O(5) quantum rotors on the dimerized chain

Each site of the infinite dimerized chain (odd and even bonds alternate) has a unit vector n with 5 components, whose squared angular momentum L² has levels l(l + 3). A site has 1 odd bond and 1 even bond.
H = ½ Σ L_i² − 10 Σ_odd n_i·n_j − 20 Σ_even n_i·n_j.
Bound the ground-state energy per site, e.

Bounds are rounded outwards (lower ones down, upper ones up). Gaps come from the printed bounds.

Write the coupling as −15n·γn, where the matrix γ has 1/3 on odd bonds and 2/3 on even bonds. Then −1 ≤ γ ≤ 1, and dropping L² gives e ≥ −15. Next give each bond the share |γ_ij| of its ends' kinetic energy. Its ground state is rotation invariant, and there it is |γ_ij| times the pendulum L² − 30 cos θ, with cos θ = n_i·n_j, which is tridiagonal on the zonal harmonics C_l, since cos θ C_l = ((l + 3)C_(l+1) + l C_(l−1))/(2l + 3). Its off-diagonal entries are negative, so putting any positive numbers in place of the C_l bounds it by the least ratio of a row's value to its C_l. Successive ratios C_l/C_(l−1) = 0.567, 0.434, 0.338, 0.268, 0.219, 0.227, 1, 1, … give at least −17.02. The shares add up to ½ per site, so e ≥ −8.510.

Completing a square gives L_i² ≥ div F_i − F_i² for any tangent field F_i. For a matrix B = b(γ), let F_i be the part of (Bn)_i tangent to the sphere, and s = n_i·(Bn)_i. Then L_i² ≥ 4(B_ii − s) + s² − (Bn)_i², and s² − 4s ≥ −4. What is left of H is a quadratic form in unit vectors, which its extreme eigenvalue bounds, so
e ≥ 2 tr b − 2 − ½ max(b² + 30γ),
with the trace taken per site and the maximum over −1 ≤ γ ≤ 1. Closed walks, with steps u = 1/3 and v = 2/3, give tr γ² = u² + v² = 5/9, tr γ⁴ = u⁴ + 4u²v² + v⁴ = 11/27 and tr γ⁶ = u⁶ + 9u⁴v² + 9u²v⁴ + v⁶ = 245/729, while tr γ = tr γ³ = tr γ⁵ = 0.
b = 4.49 − 3.34γ has tr b = 4.49 and b² + 30γ = 20.1601 + 0.0068γ + 11.1556γ² ≤ 31.323, so e ≥ −8.682.
b = 5.34 − 3.38γ − 1.07γ² has tr b ≈ 4.74556 and b² + 30γ = 28.5156 − 6.0984γ − 0.0032γ² + 7.2332γ³ + 1.1449γ⁴ ≤ 30.793, so e ≥ −7.906.
b = 5.53 − 2.71γ − 1.26γ² − 0.8γ³ has tr b = 4.83 and b² + 30γ = 30.5809 + 0.0274γ − 6.5915γ² − 2.0188γ³ + 5.9236γ⁴ + 2.016γ⁵ + 0.64γ⁶ ≤ 30.581, so e ≥ −7.631.
The spherical model's b = √(30.00826 − 30γ) has tr b ≥ 4.8799 by Gauss quadrature, so e ≥ −7.245.

From above, independent rotors with |ψ|² = exp(κ cos θ) have ⟨cos θ⟩ = m(κ) = I_(5/2)(κ)/I_(3/2)(κ) and energy ½κm − 15m². At κ = 9.2, m = 0.7959 and e ≤ −5.840. Let h = 30γn. The Jastrow state |ψ|² = exp(½β Σ n·h) has, by parts, the energy (½β − ½)⟨n·h⟩. Take β = 0.31. Its bonds are independent, so ⟨n·h⟩ = 10m(3.1) + 20m(6.2) ≥ 19.164, and e ≤ −6.611. Let |ψ|² be the distribution of the directions of Gaussian vectors, each component with covariance R = (30 + 0.2 − 30γ)^(−1/2), plus 0.084 in every entry. Their correlation ρ ≥ 0.57245 and 0.66912 across bonds gives ⟨n_i·n_j⟩ = (128/(45π))ρ ₂F₁(½, ½; 7/2; ρ²) ≥ 0.53157 and 0.62784. The kinetic energy is ⅛ of the Fisher information under rotations, which forgetting the lengths can't raise. So it is at most (5/2)(R_ii (R⁻¹)_ii − 1) ≤ 2.9701, and e ≤ 2.9701 − 5 × 0.53157 − 10 × 0.62784 ≤ −5.966.

The table collects the lower bounds, by the degree of b. Gaps to −6.611 are relative to the best trial state's |e|, 6.611.
method | e ≥ | gap | seconds
single bonds | −8.510 | 29% | –
degree 1 | −8.682 | 31% | 0.005
degree 2 | −7.906 | 20% | 0.008
degree 3 | −7.631 | 15% | 0.02
degree 5 | −7.376 | 12% | 0.02
degree 8 | −7.303 | 10% | 0.1
square root | −7.245 | 9.6% | 0.2
So −7.245 ≤ e ≤ −6.611. Second-order perturbation theory gives −(1/2 × 100 + 1/2 × 400)/20 ≈ −12.500, below the proved floor. Spin waves give −15 + 2 × 4.878 ≈ −5.24, above a trial state.

With N components, the coupling scaled as N(N − 1), and the better lower bound's gap relative to the size of the upper bound:
N | factor | e ≥ (bonds) | e ≥ (square root) | e ≤ | state | gap
2 | 0.1 | −0.923 | −0.854 | −0.707 | Jastrow | 21%
3 | 0.3 | −2.640 | −2.329 | −2.045 | Jastrow | 14%
9 | 3.6 | −29.97 | −24.98 | −23.30 | Jastrow | 7.2%
16 | 12 | −98.82 | −81.39 | −76.81 | Gaussian | 6.0%
32 | 49.6 | −405.40 | −331.61 | −322.09 | Gaussian | 3.0%